Free energy of a spin-1 Heisenberg cluster of six sites

Quantum spins a, b, c, d, e, f of size 1 have H = ΣJ S·S′ = a·b + a·c + a·d + a·e + a·f + 2 (b·c + b·d + c·d + e·f). With ħ and Boltzmann's constant 1, bound F = −T ln Z at T = 3.

Bounds are rounded outwards (lower ones down, upper ones up), and the gaps between them come from the printed numbers.

There are 3⁶ = 729 states. With X = S(S + 1) = 2, the means mₙ of Hⁿ over them are m₁ = 0, m₂ = ΣJ²XX′/3 = (5×2² + 4×4×2²)/3 = 28 and, with five triangles, abc, abd, acd, aef and bcd, m₃ = (2/3)ΣΠ(JX) − ΣJ³XX′/6 = (2/3)(4×16 + 64) − 148/6 = 182/3. Exact integer traces give the next ones as 18328/9, 99770/9, 1961432/9, 48725278/27.

Adding angular momenta, a·(b + c + d + e + f) ≥ −6, 2 (b·c + b·d + c·d) ≥ −6 and 2 e·f ≥ −4, so H ≥ −16. Parallel spins give the ceiling 13.

Z/729 is the mean over the spectrum of φ(x) = exp(−(1/3)x), whose derivatives alternate in sign. A Gauss, Radau or Lobatto rule replaces the spectrum by a few weighted nodes with the same first K moments. It fixes none, one or both of those two ends as nodes, and the others are the roots of an orthogonal polynomial. By Hermite's remainder it overestimates Z if it has a node at −16, and otherwise underestimates it.
K = 2: Radau gives (7/71) φ(−16) + (64/71) φ(7/4) ≈ 20.42 + 0.50, so F ≥ −28.898.
   Radau gives (169/197) φ(−28/13) + (28/197) φ(13) ≈ 1.759 + 0.002, so F ≤ −21.472.
K = 3: Lobatto gives 0.039828 φ(−16) + 0.8581 φ(−217/270) + 0.1021 φ(13) ≈ 8.249 + 1.122 + 0.001, so F ≥ −26.489.
   Gauss, from the roots of 6x² − 13x − 168, gives 0.60029 φ((13 − √4201)/12) + 0.39971 φ((13 + √4201)/12) ≈ 2.5319 + 0.0460, so F ≤ −22.615.
K = 4: Radau, from the roots of 16548x² − 76210x − 392721, gives 0.013949 φ(−16) + 0.68301 φ(−3.0857) + 0.3030 φ(7.691) ≈ 2.8892 + 1.9104 + 0.0233, so F ≥ −24.496.
   Radau, from the roots of 14217x² + 34775x − 256830, gives 0.42197 φ(−5.646) + 0.52366 φ(3.200) + 0.054369 φ(13) ≈ 2.771 + 0.180 + 0.001, so F ≤ −23.022.
K = 5: Lobatto, from the roots of x² + 0.48102x − 19.644, gives 0.005201 φ(−16) + 0.50674 φ(−4.6792) + 0.4420 φ(4.198) + 0.04605 φ(13) ≈ 1.0773 + 2.4108 + 0.1091 + 0.0006, so F ≥ −23.616.
   Gauss, from the roots of x³ − 4.4376x² − 63.115x + 63.587, gives 0.299004 φ(−6.59483) + 0.5583 φ(0.9570) + 0.1427 φ(10.08) ≈ 2.6939 + 0.4058 + 0.0050, so F ≤ −23.173.
K = 6: Radau, from the roots of x³ − 6.9207x² − 51.680x + 122.52, gives 0.0021547 φ(−16) + 0.37879 φ(−5.7559) + 0.50614 φ(1.9922) + 0.11292 φ(10.684) ≈ 0.446 + 2.580 + 0.261 + 0.003, so F ≥ −23.348.
   Radau, from the roots of x³ + 1.9899x² − 47.393x − 52.527, gives 0.20148 φ(−7.422) + 0.51701 φ(−1.0858) + 0.24726 φ(6.518) + 0.034246 φ(13) ≈ 2.392 + 0.742 + 0.028 + 0.0004, so F ≤ −23.229.

Twenty traces took 0.4 s. Gaps are relative to −T ln 729 − F, which is 3.47 at the last row's midpoint, and K = 11 is skipped.
K | F ≥ | F ≤ | gap
6 | −23.348 | −23.229 | 3.4%
7 | −23.267 | −23.242 | 0.72%
8 | −23.2514 | −23.2460 | 0.16%
9 | −23.24784 | −23.24686 | 0.028%
10 | −23.24718 | −23.24701 | 0.0049%
12 | −23.2470487 | −23.2470449 | 0.00011%
13 | −23.24704576 | −23.24704536 | 1.2×10⁻⁵%
For the lower bound at K = 6, the bond-by-bond floor −26 gives −23.691, and the floor −10.01 from a certified diagonalization gives −23.271.

The susceptibility has χT = tr M²e^(−H/T)/Z, with M = ΣSᶻ. The same rules bound that trace, on the spectrum weighted by M², and it is divided by the opposite bound on Z. The mean of M² over all states is ΣX/3 = 4, that of M²H is (2/9)ΣJXX′ = 104/9, and higher powers of H give 3988/27, 3560/3, 397652/27, 12837176/81. With K = 12:
T | F ≥ | F ≤ | χT ≥ | χT ≤
12 | −80.192 | −80.191 | 3.159 | 3.160
6 | −41.575 | −41.574 | 2.540 | 2.541
3 | −23.248 | −23.247 | 1.751 | 1.752
3/2 | −15.175 | −15.171 | 1.015 | 1.021
3/4 | −12.55 | −11.95 | 0.24 | 2.27